# Aronszajn's intermediate Hamiltonians, which keep a few squares of a positive perturbation: 5 electrons in 5 orbitals of H₃C···Cl···NH₂ with Cl 3.96 Å from C and 1.77 Å from N

The reacting complex H₃C···Cl···NH₂, with Cl 3.96 Å from C and 1.77 Å from N, in a straight line. Bond lengths in Å: C–H3 1.08. We keep 5 electrons in 5 localized ROHF/def2-SVP orbitals of the doublet, and freeze the other 30. Filled in the mean field: 1 = σ(C–H3), 2 = σ(Cl–N). Half filled: 3 = sp(C). Empty: 4 = σ*(Cl–N), 5 = σ*(C–H3). The exchange integrals (pq|pq) listed below are rounded up, to keep the repulsion positive.

H = Σ h_pq E_pq + ½ Σ (pq|rs) (E_pq E_rs − δ_qr E_ps), where E_pq = a†_p↑ a_q↑ + a†_p↓ a_q↓. It is defined by these rounded integrals, in units of 5 millihartree, with h_pq = h_qp and (pq|rs) = (qp|rs) = (rs|pq). Any others are zero.
h11 = −404, h22 = −337, h33 = −310, h44 = −210, h55 = −226, h13 = −7, h15 = −21, h23 = 1, h24 = −2, h34 = −2, h35 = −6, h45 = −1
(11|11) = 140, (11|22) = 21, (11|33) = 92, (11|44) = 22, (11|55) = 126, (22|22) = 123, (22|33) = 24, (22|44) = 111, (22|55) = 21, (33|33) = 116, (33|44) = 25, (33|55) = 92, (44|44) = 111, (44|55) = 22, (55|55) = 125
(13|13) = 8, (15|15) = 30, (23|23) = 1, (24|24) = 32, (34|34) = 1, (35|35) = 6
(11|13) = −2, (11|15) = 1, (11|23) = −1, (11|24) = 3, (11|34) = 2, (11|35) = 5, (22|13) = 1, (22|15) = 1, (22|23) = 1, (22|24) = −8, (22|34) = −2, (33|13) = 7, (33|15) = 20, (33|23) = −1, (33|24) = 4, (33|34) = 3, (33|35) = −1, (44|13) = 1, (44|15) = 1, (44|23) = 1, (44|24) = −13, (44|34) = −2, (55|13) = −3, (55|15) = −1, (55|23) = −1, (55|24) = 3, (55|34) = 2, (55|35) = 3
(13|15) = 4, (13|35) = 4, (15|34) = 1, (15|35) = −4, (23|24) = −1, (24|34) = 1

Proved bounds are rounded outwards, and the gaps between them come from the printed numbers. Means, estimates and other approximate numbers below are rounded one at a time, so a list of them can miss its exact total in the last digit, and one that shows as zero may just be small.

Let E be the lowest energy of 5 electrons in a doublet. The plan is to write H = B + V, where B's spectrum is known and V is positive, and then to keep just enough of V. We use the whole space to decide what to keep. But the proof needs V's action on only a few states, so it also works when there are infinitely many, provided that B has only finitely many levels, and no continuum, below E. Write n1 = E_11, T12 = E_12 + E_21 and so on.

## A trial state

H is small enough to diagonalize numerically, so we use the ground state and its energy to choose a short trial state, allowing up to nine configurations and 30 determinants in all. For an upper bound, mix these configurations, where |↑2↓0↑⟩ means a†_1↑ a†_2↑ a†_2↓ a†_3↓ a†_5↑ acting on the vacuum, and so on:
φ1 = |22↑00⟩
φ2 = |20↑20⟩
φ3 = |02↑02⟩
φ4 = |↑2↑0↓⟩ − 2|↑2↓0↑⟩ + |↓2↑0↑⟩
φ5 = |0220↑⟩
φ6 = |↑2002⟩
φ7 = |00↑22⟩
The determinant |22↑00⟩ has the energy −2·404 − 2·337 − 310 + 140 + 123 + 4·21 + 2·92 + 2·24 − 8 − 1 = −1222. By the Slater–Condon rules, the lower triangle of ⟨φi|H + 1222|φj⟩ is
φ1: 0
φ2: 32, 248
φ3: 30, 0, 343
φ4: −12, 0, 12, 894
φ5: −4, 0, 4, −9, 255
φ6: 4, 0, −7, 6, −4, 288
φ7: 0, 30, 32, 0, 0, 0, 591
Take ψ = 200 φ1 − 25 φ2 − 18 φ3 + 3 φ4 + 3 φ5 − 3 φ6 + 2 φ7. Then ⟨ψ|H + 1222|ψ⟩ = −286557 and ⟨ψ|ψ⟩ = 41025, so E ≤ −1222 − 286557/41025 ≤ −1228.98.

## Choosing the solvable part

Taking V to be the whole repulsion would leave a lowest energy of about −1798, which is far too low. So put only the repulsion of the density's fluctuation into V. That is ½ Σ (pq|rs) δE_pq δE_rs, with each δE measured from its mean in φ1, and an exact Cholesky factorization shows that it is a sum of squares. What it leaves of H is
−900 − 79 n1 − 103 n2 − 28 n3 + 9 n4 + 79.5 n5 − 2.5 T13 + T15 − 0.5 T23 + 2.5 T24 + T34 − T45
Squaring a_p ± a_q and its adjoint bounds each ±T_pq by n_p + n_q, by 4 − n_p − n_q, and so by 2. Use the first if φ1 has fewer than two electrons in p and q, the second if it has more, and otherwise 2. Putting those squares into V too leaves
B = −919 − 76.5 n1 − 102.5 n2 − 26 n3 + 7 n4 + 78.5 n5

From here on, measure energies from −1222, so that the upper bound from ψ is −6.98. With the occupations written in a row, the lowest of B's 75 doublet levels are
−81 for 22100, −48 for 22010, −30.5 for 12200, −4.5 for 21200, 2.5 for 12110 (two states), 23.5 for 22001
Each square that we keep will have rank one, so adding it to B can lift only one level past a given energy. So a tight bound needs a square for each level of B below E. If no level lies between E and the energy of ψ, that is three squares.

## Keeping one square

Since V = H − B is positive, the Cauchy–Schwarz inequality gives V ≥ V|ψ⟩⟨ψ|V/⟨ψ|V|ψ⟩. More generally, for several states u,
V ≥ Σ V|u_j⟩ (S⁻¹)_jk ⟨u_k|V, with S_jk = ⟨u_j|V|u_k⟩,
because the difference is (1 − R)† V (1 − R), for R = Σ |u_j⟩ (S⁻¹)_jk ⟨u_k|V. Call B plus the right-hand side H′. It acts on each u just as H does, so it is best to start with a good trial state.
For the normalized ψ, V has a mean of about 67.9, and Vψ has a length of about 78.4, with 87% of its weight on 22100, 6.6% on 02102 and 5.5% on 20120, leaving out any smaller parts.

The lowest levels of H′ are now about −48.01, −30.51 and −7.46. In its lowest state, the part of V that has been left out has a mean of about 158.88.

## The second square

Let w be the lowest state of H′, normalized, and V′ the part of V that is left out. Adding a state χ to the u raises the energy of w by ⟨χ|V′|w⟩²/⟨χ|V′|χ⟩, but the lowest level can't rise past the present second one. For each new square, we evaluate that formula for every configuration of up to six determinants that the u don't already span. The leading candidates are those in the top three, either by that formula or by their weight in w. Here are the leading candidates out of 73 configurations, with computed values.

|22↑00⟩: weight 0.001 in w, raises its energy by 0.02, new lowest level −48.00
|220↑0⟩: weight 0.999 in w, raises its energy by 158.88, new lowest level −30.51
|20↑20⟩: weight 0.000 in w, raises its energy by 0.02, new lowest level −48.00
2|↑20↑↓⟩ − |↑20↓↑⟩ − |↓20↑↑⟩: weight 0.000 in w, raises its energy by 2.37, new lowest level −46.95
|020↑2⟩: weight 0.000 in w, raises its energy by 4.73, new lowest level −45.15

Take χ1 = |220↑0⟩. For the normalized χ1, V has a mean of about 159.0, and Vχ1 has a length of about 165.0, with 93% of its weight on 22010, 3.3% on 02012 and 2.1% on 12011, leaving out any smaller parts.

The lowest levels of H′ are now about −30.51, −7.49 and −4.08. In its lowest state, the part of V that has been left out has a mean of about 105.47.

## The third square

|22↑00⟩: weight 0.000 in w, raises its energy by 0.11, new lowest level −30.43
|20↑20⟩: weight 0.000 in w, raises its energy by 0.00, new lowest level −30.51
|↑2200⟩: weight 1.000 in w, raises its energy by 105.47, new lowest level −7.50
|↑0220⟩: weight 0.000 in w, raises its energy by 7.61, new lowest level −25.86
|0220↑⟩: weight 0.000 in w, raises its energy by 2.21, new lowest level −29.33

Take χ2 = |↑2200⟩. For the normalized χ2, V has a mean of about 105.5, and Vχ2 has a length of about 112.1, with 89% of its weight on 12200, 8.1% on 10220 and 2.3% on 02201, leaving out any smaller parts.

The lowest levels of H′ are now about −7.50, −4.08 and 2.28. In its lowest state, the part of V that has been left out has a mean of about 19.07.
The lowest level is now within about 12% of the upper bound, which is our rule for stopping.

## Proving the bound

Completing squares in two different orders shows that the number of levels of H′ below L is the number of levels of B below L, less the number of negative eigenvalues of the Weinstein–Aronszajn matrix
W_jk = S_jk + ⟨u_j|V (B − L)⁻¹ V|u_k⟩.
Take L = −7.51, which has three levels of B below it. With the states as written, and not normalized, the lower triangle of W is about
ψ: −2179
χ1: 783, −444
χ2: 390, 0.0802, −370
Gaussian elimination in exact arithmetic, on the unrounded matrix, gives pivots of about −2179, −163 and −179, of which three are negative. So H′ has no level below L, and E ≥ −1222 − 7.51 = −1229.51.

## Result

So −1229.51 ≤ E ≤ −1228.98 is proved for this Hamiltonian. The window is 0.53 wide (about 2.6 millihartree), against the 6.98 by which the upper bound lies below the mean-field determinant. Diagonalizing in floating point gives E ≈ −1229.04, which isn't part of the proof.

# The same method for 5 electrons in 5 orbitals of the aminoxyl radical with its N–O bond stretched to 1.45 Å

The aminoxyl radical (H₂NO, SMILES N[O]), with its N–O bond stretched from 1.28 to 1.45 Å. Its heavy atoms lie in the xy plane. We keep 5 electrons in 5 localized ROHF/6-31G* orbitals of the doublet, and freeze the other 12. Filled in the mean field: 1 = pz(O), 2 = π(N–O). Half filled: 3 = π*(N–O). Empty: 4 = outer pz(O), 5 = outer π(N–O). Outer orbitals lie beyond the valence shells. The exchange integrals (pq|pq) listed below are rounded up, to keep the repulsion positive.

H = Σ h_pq E_pq + ½ Σ (pq|rs) (E_pq E_rs − δ_qr E_ps), where E_pq = a†_p↑ a_q↑ + a†_p↓ a_q↓. It is defined by these rounded integrals, in units of 10 millihartree, with h_pq = h_qp and (pq|rs) = (qp|rs) = (rs|pq). Any others are zero.
h11 = −271, h22 = −219, h33 = −261, h44 = −122, h55 = −112, h14 = 45, h23 = 27, h25 = 26, h35 = −20
(11|11) = 79, (11|22) = 37, (11|33) = 68, (11|44) = 64, (11|55) = 43, (22|22) = 60, (22|33) = 41, (22|44) = 34, (22|55) = 47, (33|33) = 73, (33|44) = 57, (33|55) = 47, (44|44) = 56, (44|55) = 39, (55|55) = 44
(12|12) = 1, (13|13) = 4, (14|14) = 16, (15|15) = 1, (23|23) = 9, (25|25) = 9, (34|34) = 2, (35|35) = 8, (45|45) = 2
(11|14) = −21, (11|23) = −12, (11|25) = −5, (11|35) = 12, (22|14) = −3, (22|23) = 8, (22|25) = −12, (22|35) = −3, (33|14) = −18, (33|23) = −12, (33|25) = −7, (33|35) = 12, (44|14) = −14, (44|23) = −9, (44|25) = −4, (44|35) = 8, (55|14) = −7, (55|25) = −8, (55|35) = 2
(12|13) = −1, (12|45) = 1, (13|15) = 1, (13|34) = −1, (13|45) = −2, (14|23) = 5, (14|25) = 3, (14|35) = −8, (15|34) = −1, (23|25) = −3, (23|35) = −6, (25|35) = 1

Let E be the lowest energy of 5 electrons in a doublet.

## A trial state

H is small enough to diagonalize numerically, so we use the ground state and its energy to choose a short trial state, allowing up to nine configurations and 30 determinants in all. For an upper bound, mix these configurations, where |2↑↓0↑⟩ means a†_1↑ a†_1↓ a†_2↑ a†_3↓ a†_5↑ acting on the vacuum, and so on:
φ1 = |22↑00⟩
φ2 = |02↑20⟩
φ3 = |2↑↑0↓⟩ − 2|2↑↓0↑⟩ + |2↓↑0↑⟩
φ4 = |20↑02⟩
φ5 = |↑20↓↑⟩ − |↓20↑↑⟩
φ6 = |↑↑2↓0⟩ − |↓↑2↑0⟩
φ7 = |2↑200⟩
φ8 = |↑↑↑↓↓⟩ − |↑↓↑↓↑⟩ − |↓↑↑↑↓⟩ + |↓↓↑↑↑⟩
φ9 = |2020↑⟩
The determinant |22↑00⟩ has the energy −2·271 − 2·219 − 261 + 79 + 60 + 4·37 + 2·68 + 2·41 − 2·1 − 4 − 9 = −751. By the Slater–Condon rules, the lower triangle of ⟨φi|H + 751|φj⟩ is
φ1: 0
φ2: 16, 245
φ3: 18, 0, 723
φ4: 9, 0, −18, 235
φ5: −15, −14, −30, 0, 509
φ6: 10, 10, 42, 0, −12, 315
φ7: 0, 0, 45, −1, 0, 28, 30
φ8: −12, −10, 0, −10, 25, −11, −15, 1018
φ9: 3, 0, 27, −17, 0, −5, 8, 10, 162
Take ψ = 200 φ1 − 12 φ2 − 5 φ3 − 8 φ4 + 5 φ5 − 6 φ6 + 14 φ7 + 2 φ8 − 5 φ9. Then ⟨ψ|H + 751|ψ⟩ = −110004 and ⟨ψ|ψ⟩ = 40717, so E ≤ −751 − 110004/40717 ≤ −753.70.

## Choosing the solvable part

Taking V to be the whole repulsion would leave a lowest energy of about −1334, which is far too low. So put only the repulsion of the density's fluctuation into V. That is ½ Σ (pq|rs) δE_pq δE_rs, with each δE measured from its mean in φ1, and an exact Cholesky factorization shows that it is a sum of squares. What it leaves of H is
−680.5 − 21.5 n1 − 23.5 n2 − 18 n3 + 93 n4 + 83 n5 − 3 T14 + 9 T23 − 2 T25 + 4 T35
Squaring a_p ± a_q and its adjoint bounds each ±T_pq by n_p + n_q, by 4 − n_p − n_q, and so by 2. Use the first if φ1 has fewer than two electrons in p and q, the second if it has more, and otherwise 2. Putting those squares into V too leaves
B = −726.5 − 21.5 n1 − 14.5 n2 − 13 n3 + 93 n4 + 79 n5

From here on, measure energies from −751, so that the upper bound from ψ is −2.70. With the occupations written in a row, the lowest of B's 75 doublet levels are
−60.5 for 22100, −59 for 21200, −52 for 12200, 31.5 for 22001, 33 for 21101 (two states), 34.5 for 20201
Each square that we keep will have rank one, so adding it to B can lift only one level past a given energy. So a tight bound needs a square for each level of B below E. If no level lies between E and the energy of ψ, that is three squares.

## Keeping one square

For the normalized ψ, V has a mean of about 55.7, and Vψ has a length of about 59.3, with 93% of its weight on 22100 and 3.2% on 02120, leaving out any smaller parts.

The lowest levels of H′ are now about −59.01, −52.00 and −2.94. In its lowest state, the part of V that has been left out has a mean of about 88.86.

## The second square

Here are the leading candidates out of 73 configurations, with computed values.

|22↑00⟩: weight 0.005 in w, raises its energy by 11.34, new lowest level −52.12
|2↑200⟩: weight 0.995 in w, raises its energy by 88.86, new lowest level −52.00
2|↑↑2↓0⟩ − |↑↓2↑0⟩ − |↓↑2↑0⟩: weight 0.000 in w, raises its energy by 2.98, new lowest level −57.43
|02↑20⟩: weight 0.000 in w, raises its energy by 0.02, new lowest level −59.00

Take χ1 = |2↑200⟩. For the normalized χ1, V has a mean of about 89.0, and Vχ1 has a length of about 97.0, with 84% of its weight on 21200, 4.2% on 11210, 4.0% on 21101 and 2.7% on 01220, leaving out any smaller parts.

The lowest levels of H′ are now about −52.00, −2.96 and 7.14. In its lowest state, the part of V that has been left out has a mean of about 56.00.

## The third square

|22↑00⟩: weight 0.000 in w, raises its energy by 0.00, new lowest level −52.00
|220↑0⟩: weight 0.000 in w, raises its energy by 0.01, new lowest level −51.99
|↑2200⟩: weight 1.000 in w, raises its energy by 56.00, new lowest level −2.96
|↑0202⟩: weight 0.000 in w, raises its energy by 0.77, new lowest level −51.51
2|02↑↑↓⟩ − |02↑↓↑⟩ − |02↓↑↑⟩: weight 0.000 in w, raises its energy by 1.01, new lowest level −51.34

Take χ2 = |↑2200⟩. For the normalized χ2, V has a mean of about 56.0, and Vχ2 has a length of about 58.7, with 91% of its weight on 12200, 3.3% on 02111, 2.4% on 10202 and 1.9% on 12002, leaving out any smaller parts.

The lowest levels of H′ are now about −2.96, 1.71 and 7.14. In its lowest state, the part of V that has been left out has a mean of about 0.42.
The lowest level is now within about 12% of the upper bound, which is our rule for stopping.

## Proving the bound

Take L = −2.97, which has three levels of B below it. With the states as written, and not normalized, the lower triangle of W is about
ψ: −1086
χ1: 144, −27.9
χ2: 0, 0, −5.67
Gaussian elimination in exact arithmetic, on the unrounded matrix, gives pivots of about −1086, −8.8 and −5.7, of which three are negative. So H′ has no level below L, and E ≥ −751 − 2.97 = −753.97.

## Result

So −753.97 ≤ E ≤ −753.70 is proved for this Hamiltonian. The window is 0.27 wide (about 2.7 millihartree), against the 2.7 by which the upper bound lies below the mean-field determinant. Diagonalizing in floating point gives E ≈ −753.82, which isn't part of the proof.

# The same method for two V–H σ bonds of VH₄⁺

VH₄⁺, tetrahedral at the metal. Bond lengths in Å: V–H2, V–H5 1.68. We keep 4 electrons in 4 localized RHF/def2-SVP orbitals, and freeze the other 22. Filled in the mean field: 1 = σ(V–H2), 2 = σ(V–H5). Empty: 3 = σ*(V–H2), 4 = σ*(V–H5). The exchange integrals (pq|pq) listed below are rounded up, to keep the repulsion positive.

H = Σ h_pq E_pq + ½ Σ (pq|rs) (E_pq E_rs − δ_qr E_ps), where E_pq = a†_p↑ a_q↑ + a†_p↓ a_q↓. It is defined by these rounded integrals, in units of 5 millihartree, with h_pq = h_qp and (pq|rs) = (qp|rs) = (rs|pq). Any others are zero.
h11 = −375, h22 = −375, h33 = −301, h44 = −301, h12 = 6, h13 = −19, h14 = 12, h23 = 12, h24 = −19, h34 = 34
(11|11) = 106, (11|22) = 61, (11|33) = 92, (11|44) = 65, (22|22) = 106, (22|33) = 65, (22|44) = 92, (33|33) = 90, (33|44) = 67, (44|44) = 90
(12|12) = 2, (13|13) = 31, (14|14) = 3, (23|23) = 3, (24|24) = 31, (34|34) = 3
(11|12) = −3, (11|13) = −11, (11|14) = −3, (11|23) = −6, (11|24) = 16, (11|34) = −6, (22|12) = −3, (22|13) = 16, (22|14) = −6, (22|23) = −3, (22|24) = −11, (22|34) = −6, (33|12) = −3, (33|13) = −2, (33|14) = −5, (33|23) = −5, (33|24) = 16, (33|34) = −7, (44|12) = −3, (44|13) = 16, (44|14) = −5, (44|23) = −5, (44|24) = −2, (44|34) = −7
(12|13) = −3, (12|14) = 1, (12|23) = 1, (12|24) = −3, (12|34) = 2, (13|14) = −4, (13|23) = −2, (13|24) = 7, (13|34) = −4, (14|23) = 2, (14|24) = −2, (14|34) = 2, (23|24) = −4, (23|34) = 2, (24|34) = −4

Let E be the lowest energy of 4 electrons in a singlet.

## A trial state

H is small enough to diagonalize numerically, so we use the ground state and its energy to choose a short trial state, allowing up to nine configurations and 30 determinants in all. For an upper bound, mix these configurations, where |02↑↓⟩ means a†_2↑ a†_2↓ a†_3↑ a†_4↓ acting on the vacuum, and so on:
φ1 = |2200⟩
φ2 = |2002⟩ + |0220⟩
φ3 = |20↑↓⟩ − |20↓↑⟩ + |02↑↓⟩ − |02↓↑⟩
φ4 = |↑↓↑↓⟩ − |↑↓↓↑⟩ − |↓↑↑↓⟩ + |↓↑↓↑⟩
φ5 = |0022⟩
φ6 = |↑↓20⟩ − |↓↑20⟩ + |↑↓02⟩ − |↓↑02⟩
φ7 = |2020⟩ + |0202⟩
φ8 = |2↑↓0⟩ − |2↓↑0⟩ + |↑20↓⟩ − |↓20↑⟩
φ9 = |2↑0↓⟩ − |2↓0↑⟩ + |↑2↓0⟩ − |↓2↑0⟩
The determinant |2200⟩ has the energy −2·375 − 2·375 + 106 + 106 + 4·61 − 2·2 = −1048. By the Slater–Condon rules, the lower triangle of ⟨φi|H + 1048|φj⟩ is
φ1: 0
φ2: 62, 292
φ3: −16, 76, 616
φ4: −18, −12, −8, 436
φ5: 0, 62, 16, −18, 286
φ6: 8, −4, −4, 152, −8, 528
φ7: 6, 10, 76, 8, 6, −4, 396
φ8: 0, −4, 116, 0, 0, 64, −8, 284
φ9: 4, 40, −12, −8, 0, 0, 4, 60, 440
Take ψ = 200 φ1 − 43 φ2 + 11 φ3 + 8 φ4 + 9 φ5 − 5 φ6 − 4 φ7 − 4 φ8 + 3 φ9. Then ⟨ψ|H + 1048|ψ⟩ = −673490 and ⟨ψ|ψ⟩ = 44751, so E ≤ −1048 − 673490/44751 ≤ −1063.04.

## Choosing the solvable part

Taking V to be the whole repulsion would leave a lowest energy of about −1532, which is far too low. So put only the repulsion of the density's fluctuation into V. That is ½ Σ (pq|rs) δE_pq δE_rs, with each δE measured from its mean in φ1, and an exact Cholesky factorization shows that it is a sum of squares. What it leaves of H is
−668 − 112 n1 − 112 n2 − 50.5 n3 − 50.5 n4 − T12 − 4 T13 + 1.5 T14 + 1.5 T23 − 4 T24 + 21 T34
Squaring a_p ± a_q and its adjoint bounds each ±T_pq by n_p + n_q, by 4 − n_p − n_q, and so by 2. Use the first if φ1 has fewer than two electrons in p and q, the second if it has more, and otherwise 2. Putting those squares into V too leaves
B = −694 − 111 n1 − 111 n2 − 71.5 n3 − 71.5 n4

From here on, measure energies from −1048, so that the upper bound from ψ is −15.04. With the occupations written in a row, the lowest of B's 20 singlet levels are
−90 for 2200, −50.5 for 2110, −50.5 for 2101, −50.5 for 1210, −50.5 for 1201, −11 for 2020, −11 for 2011, −11 for 2002
Each square that we keep will have rank one, so adding it to B can lift only one level past a given energy. So a tight bound needs a square for each level of B below E. If no level lies between E and the energy of ψ, that is five squares.

## Keeping one square

For the normalized ψ, V has a mean of about 66.5, and Vψ has a length of about 70.8, with 99.7% of its weight on 2200, leaving out any smaller parts.

The lowest levels of H′ are now about −50.56, −50.50 and −50.50. In its lowest state, the part of V that has been left out has a mean of about 124.07.

## The second square

Here are the leading candidates out of 20 configurations, with computed values.

|2↑↓0⟩ − |2↓↑0⟩: weight 0.271 in w, raises its energy by 26.33, new lowest level −50.55
|2↑0↓⟩ − |2↓0↑⟩: weight 0.228 in w, raises its energy by 31.83, new lowest level −50.55
|↑2↓0⟩ − |↓2↑0⟩: weight 0.228 in w, raises its energy by 31.83, new lowest level −50.55
|↑20↓⟩ − |↓20↑⟩: weight 0.271 in w, raises its energy by 26.33, new lowest level −50.55

Take χ1 = |2↑0↓⟩ − |2↓0↑⟩. For the normalized χ1, V has a mean of about 148.5, and Vχ1 has a length of about 154.5, with 92% of its weight on 2101 and 4.0% on 0121, leaving out any smaller parts.

The lowest levels of H′ are now about −50.55, −50.50 and −50.50. In its lowest state, the part of V that has been left out has a mean of about 119.16.

## The third square

|2↑↓0⟩ − |2↓↑0⟩: weight 0.411 in w, raises its energy by 51.55, new lowest level −50.53
|↑2↓0⟩ − |↓2↑0⟩: weight 0.246 in w, raises its energy by 28.88, new lowest level −50.54
|↑20↓⟩ − |↓20↑⟩: weight 0.339 in w, raises its energy by 33.24, new lowest level −50.54

Take χ2 = |2↑↓0⟩ − |2↓↑0⟩. For the normalized χ2, V has a mean of about 119.5, and Vχ2 has a length of about 126.0, with 90% of its weight on 2110, 5.7% on 2011, 2.0% on 1120 and 1.6% on 2101, leaving out any smaller parts.

The lowest levels of H′ are now about −50.53, −50.50 and −16.16. In its lowest state, the part of V that has been left out has a mean of about 114.54.

## The fourth square

|2200⟩: weight 0.001 in w, raises its energy by 0.08, new lowest level −50.52
|↑2↓0⟩ − |↓2↑0⟩: weight 0.410 in w, raises its energy by 45.68, new lowest level −50.52
|↑20↓⟩ − |↓20↑⟩: weight 0.584 in w, raises its energy by 54.96, new lowest level −50.52
|02↑↓⟩ − |02↓↑⟩: weight 0.000 in w, raises its energy by 4.39, new lowest level −50.51

Take χ3 = |↑20↓⟩ − |↓20↑⟩, which raises the energy of w the most, since we choose by that while the second level is below the upper bound. For the normalized χ3, V has a mean of about 119.5, and Vχ3 has a length of about 126.0, with 90% of its weight on 1201, 5.7% on 0211, 2.0% on 1102 and 1.6% on 1210, leaving out any smaller parts.

The lowest levels of H′ are now about −50.52, −16.58 and −15.45. In its lowest state, the part of V that has been left out has a mean of about 141.55.

## The fifth square

|2200⟩: weight 0.001 in w, raises its energy by 0.00, new lowest level −50.51
|↑2↓0⟩ − |↓2↑0⟩: weight 0.974 in w, raises its energy by 141.54, new lowest level −17.16
|↑0↓2⟩ − |↓0↑2⟩: weight 0.000 in w, raises its energy by 4.02, new lowest level −49.45
|0220⟩: weight 0.000 in w, raises its energy by 1.25, new lowest level −50.28
|0022⟩: weight 0.000 in w, raises its energy by 0.00, new lowest level −50.52

Take χ4 = |↑2↓0⟩ − |↓2↑0⟩. For the normalized χ4, V has a mean of about 148.5, and Vχ4 has a length of about 154.5, with 92% of its weight on 1210 and 4.0% on 1012, leaving out any smaller parts.

The lowest levels of H′ are now about −17.16, −15.54 and −15.04. In its lowest state, the part of V that has been left out has a mean of about 92.24.

## The sixth square

|20↑↓⟩ − |20↓↑⟩: weight 0.271 in w, raises its energy by 28.80, new lowest level −16.60
|↑↓20⟩ − |↓↑20⟩: weight 0.061 in w, raises its energy by 5.41, new lowest level −16.98
|02↑↓⟩ − |02↓↑⟩: weight 0.271 in w, raises its energy by 28.80, new lowest level −16.60

Take χ5 = |20↑↓⟩ − |20↓↑⟩. For the normalized χ5, V has a mean of about 163.0, and Vχ5 has a length of about 171.8, with 90% of its weight on 2011, 3.1% on 2110, 2.4% on 2020 and 2.4% on 2002, leaving out any smaller parts.

The lowest levels of H′ are now about −16.60, −15.29 and −13.33. In its lowest state, the part of V that has been left out has a mean of about 97.38.
The lowest level is now within about 12% of the upper bound, which is our rule for stopping.

## Proving the bound

Take L = −16.61, which has five levels of B below it. With the states as written, and not normalized, the lower triangle of W is about
ψ: −55947
χ1: −542.13, −875.21
χ2: 455.06, −281.49, −156.50
χ3: 455.06, 33.728, −84.441, −156.50
χ4: −542.13, −177.18, 33.728, −281.49, −875.21
χ5: 4737.7, −178.09, 1492.2, 19.037, 146.67, 10284
Gaussian elimination in exact arithmetic, on the unrounded matrix, gives pivots of about −55947, −870, −59, −13, 13099 and −204, of which five are negative. So H′ has no level below L, and E ≥ −1048 − 16.61 = −1064.61.

## Result

So −1064.61 ≤ E ≤ −1063.04 is proved for this Hamiltonian. The window is 1.57 wide (about 7.9 millihartree), against the 15.04 by which the upper bound lies below the mean-field determinant. Diagonalizing in floating point gives E ≈ −1063.06, which isn't part of the proof.